Which of these steps are valid? Checking proposed lower bounds for the ⁵S° energy of Zn²⁴⁺

In Zn²⁴⁺, N = 6 electrons move around a fixed nucleus of charge Z = 30. In atomic units their nonrelativistic Hamiltonian is H = Σ h_i + Σ 1/r_ij, with h = −½∇² − Z/r and the second sum over the 15 pairs. We bound E, the lowest energy with total spin S = 2, orbital angular momentum L = 0 and odd parity, in the continuum and not just in a basis set. H conserves those and the z components of S and L, so we fix them all. States and levels of H always mean those of this sector. Working is shown rounded, but the final bounds have been verified in interval arithmetic from the exact integrals. Bounds on E are rounded outwards, and other bounds may be too. Some working uses unrounded values, so its last digits may not match, and a number printed as zero may only be small.

Shells and pairs
The levels of h are −Z²/2n², which is −450 for the K shell (1s) and −112.5 for the L shell (2s and 2p). Call everything orthogonal to them external, or X. There h ≥ −Z²/18 = −50.0. The lowest occupation of the shells is K²L⁴, with a one-electron energy of −(3/2)Z² = −1350. Its only ⁵S° term comes from the configuration 1s² 2s 2p³. Call it Φ. Here are the hydrogenic pair states, with the mean number of pairs that Φ has in each.
pair | number | ⟨r₁₂⟩ | ⟨1/r₁₂⟩
1s² ¹S | 1 | 0.07292 | 18.75
1s2s ¹S | 1/2 | 0.2057 | 6.955
1s2s ³S | 3/2 | 0.2087 | 5.638
1s2p ¹P° | 3/2 | 0.1703 | 7.796
1s2p ³P° | 9/2 | 0.1794 | 6.772
2s² ¹S | 0 | 0.2822 | 4.512
2s2p ¹P° | 0 | 0.2242 | 5.742
2s2p ³P° | 3 | 0.2969 | 3.984
2p² ¹S | 0 | 0.2277 | 6.504
2p² ³P | 3 | 0.2406 | 4.922
2p² ¹D | 0 | 0.2355 | 5.555
The pairs 2s² ¹S and 2p² ¹S have the same symmetry. The element between them is 0.06292 for r₁₂.

The upper bound
Summed over the pairs, the repulsion is 18.75 + (1/2)·6.955 + (3/2)·5.638 + (3/2)·7.796 + (9/2)·6.772 + 3·3.984 + 3·4.922 = 99.6, so the hydrogenic state has the energy −1250.4. With Z − q in place of Z in its orbitals, it has −(3/2)(Z² − q²) + 3.319(Z − q). That is least at q = 1.11, and gives E ≤ −1252.2. Hydrogenic orbitals with the separate charges 29.6 for 1s, 28.5 for 2s and 27.4 for 2p, made orthogonal in order of n, give E ≤ −1253.6.

A valid lower bound to start from
Bazley's inequality says that 1/r₁₂ ≥ Π(Π r₁₂ Π)⁻¹Π for any projector Π on pair states. For each pair we may choose Π according to where the other electrons are, since that commutes with everything that acts on the pair. Take Π to project on the KK, KL or LL pair states, whichever makes the number of K electrons 2. The resulting Hamiltonian conserves the occupation of the shells. With two K electrons, each pair within the K and L shells keeps a repulsion of 1/⟨r₁₂⟩. The exception is 2s² ¹S with 2p² ¹S, whose 2 × 2 matrix has to be inverted. That gives them 3.777 and 4.679, with −1.044 between them. All other pairs keep nothing.

Φ keeps a repulsion of 13.71 + (1/2)·4.862 + (3/2)·4.791 + (3/2)·5.873 + (9/2)·5.575 + 3·3.368 + 3·4.156 = 79.8, which gives an energy of −1270.2. Each other occupation that occurs in the sector has a floor under its energy.
occupation | one-electron energy ≥ | lowest term | repulsion kept | floor
K²L³X | −1287.5 | 1s² 2s 2p² ⁴P | 56.8 | −1230.7
K²L²X² | −1225.0 | 1s² 2s 2p ³P° | 38.0 | −1187.0
Of the remaining occupations that symmetry doesn't rule out, K²LX³ has the lowest floor, −1139.2.
So −1270.2 ≤ E ≤ −1253.6. Here, as exercises, are some proposals for other steps that a proof might take. We set them knowing the answers, and any of them may be wrong on purpose. An operator inequality has to hold in every state, so one test function can refute it, but only an argument can confirm it.

Proposal 1
Suppose that an outer electron feels the screening potential 3.5/(r + 0.075). Make its levels exactly solvable, with 3.5/(r + 0.075) ≥ 2.8/r − 0.042/r².
Check: Multiplied by r²(r + 0.075), this says that 0.700r² − 0.168r + 0.00315 ≥ 0. That needs 0.168 to be at most 2√(0.700·0.00315) = 0.0939. So the step is false. At r = 0.120 the two sides are 17.9 and 20.4.

Proposal 2
Use a mean field. Let σ be the spherically averaged density of Φ, and U its potential. Since Coulomb energies are positive, Σ 1/r_ij ≥ Σ U(r_i) − ½∫σU.
Check: The whole density has the classical energy J = 135. So in Φ the right side has the mean J, and the left side 99.6. So the step is false. The positive quantity includes each electron's energy with itself, which is infinite for a point. Onsager's repair spreads each electron over a sphere of radius a, averages U over it, and subtracts N/2a.

Proposal 3
Use the screened 2p orbitals of charge 27.4, with projector p, in place of the hydrogenic ones. For l = 1, bound the one-electron operator by h ≥ −112.77p − 62(1 − p).
Check: In the screened orbital itself ⟨h⟩ = −111.66, so no harm shows there. But h couples it to other orbitals. Its squared overlap with the true 2p is [4·27.4·30/57.4²]⁵ = 0.9898. In the true orbital the left side is −112.50, and the right side is −112.77·0.9898 − 62·0.0102 = −112.25. So the step is false. To find a valid coefficient, note that h + 62 has one negative level with l = 1, and that the next level of h is −50.00. So the mean of its inverse in the screened orbital is at most G = −0.9898/50.50 + 0.0102/12.00 = −0.01875. Since that is negative, h + 62 ≥ p/G. Any coefficient of p up to −62 + 1/G = −115.34 is therefore valid.

Proposal 4
Carry our bound over to the same term of Y³³⁺ by scaling, which gives −1270.2·(39/30)² = −2146.7.
Check: With lengths in units of 1/Z, H/Z² is a fixed one-electron operator plus 1/Z times the repulsion. So E/Z² can only fall as Z rises, and a lower bound on it carries over to smaller charges only. A trial state for Y³³⁺, with the charges 38.6 for 1s, 37.5 for 2s and 36.4 for 2p, made orthogonal in order of n, has the energy −2155.2. So the step is false.

Proposal 5
Use Temple's inequality, E ≥ μ − σ²/(β − μ), where μ and σ² are the mean and variance of H in Φ. For the second level β, take the one-electron energy of K²L³X.
Check: Here μ = −1250.4 and σ² = 676. With β = −1287.5, the formula gives −1232.2. The inequality needs β to be above μ, and no higher than the true second level. The second condition holds, since the repulsion is positive. But the first fails, and the result is above our upper bound, so the step is false. A better β is available. What we have proved is that H is at least −1230.7 on the sector's states orthogonal to Φ, so by the min-max principle its second level is at least that. With that β, Temple's inequality gives E ≥ −1284.7.

Proposal 6
Replace the repulsion by a simpler function, with 1/r₁₂ ≥ 9.8 − 22r₁₂.
Check: The function 1/r + 22r is least at r = 1/√22 = 0.213, where it is 9.38. That has to be at least 9.8, so the step is false. Summed over the pairs of Φ, the right side has the mean 15·9.8 − 22·3.16 = 77.4, against the 79.8 that Bazley's inequality keeps.

Proposal 7
Give both ψ = 2p² ³P and the excited pair ψ′ = 2p3p ³P some repulsion, with 1/r₁₂ ≥ 3.28|ψ⟩⟨ψ| + 1.8|ψ′⟩⟨ψ′|.
Check: The mean distances are 0.2406 and 0.4489, whose inverses are 4.16 and 2.23, so each term would be valid alone. But the two states have the same symmetry, and r₁₂ has an element of size 0.0647 between them. The sum is valid exactly if the 2 × 2 matrix of r₁₂ is at most diag(1/3.28, 1/1.8). The diagonal margins are 0.0643 and 0.107, and their geometric mean, 0.0828, has to be at least that element. So the step is valid. The second coefficient could go up to 1.94.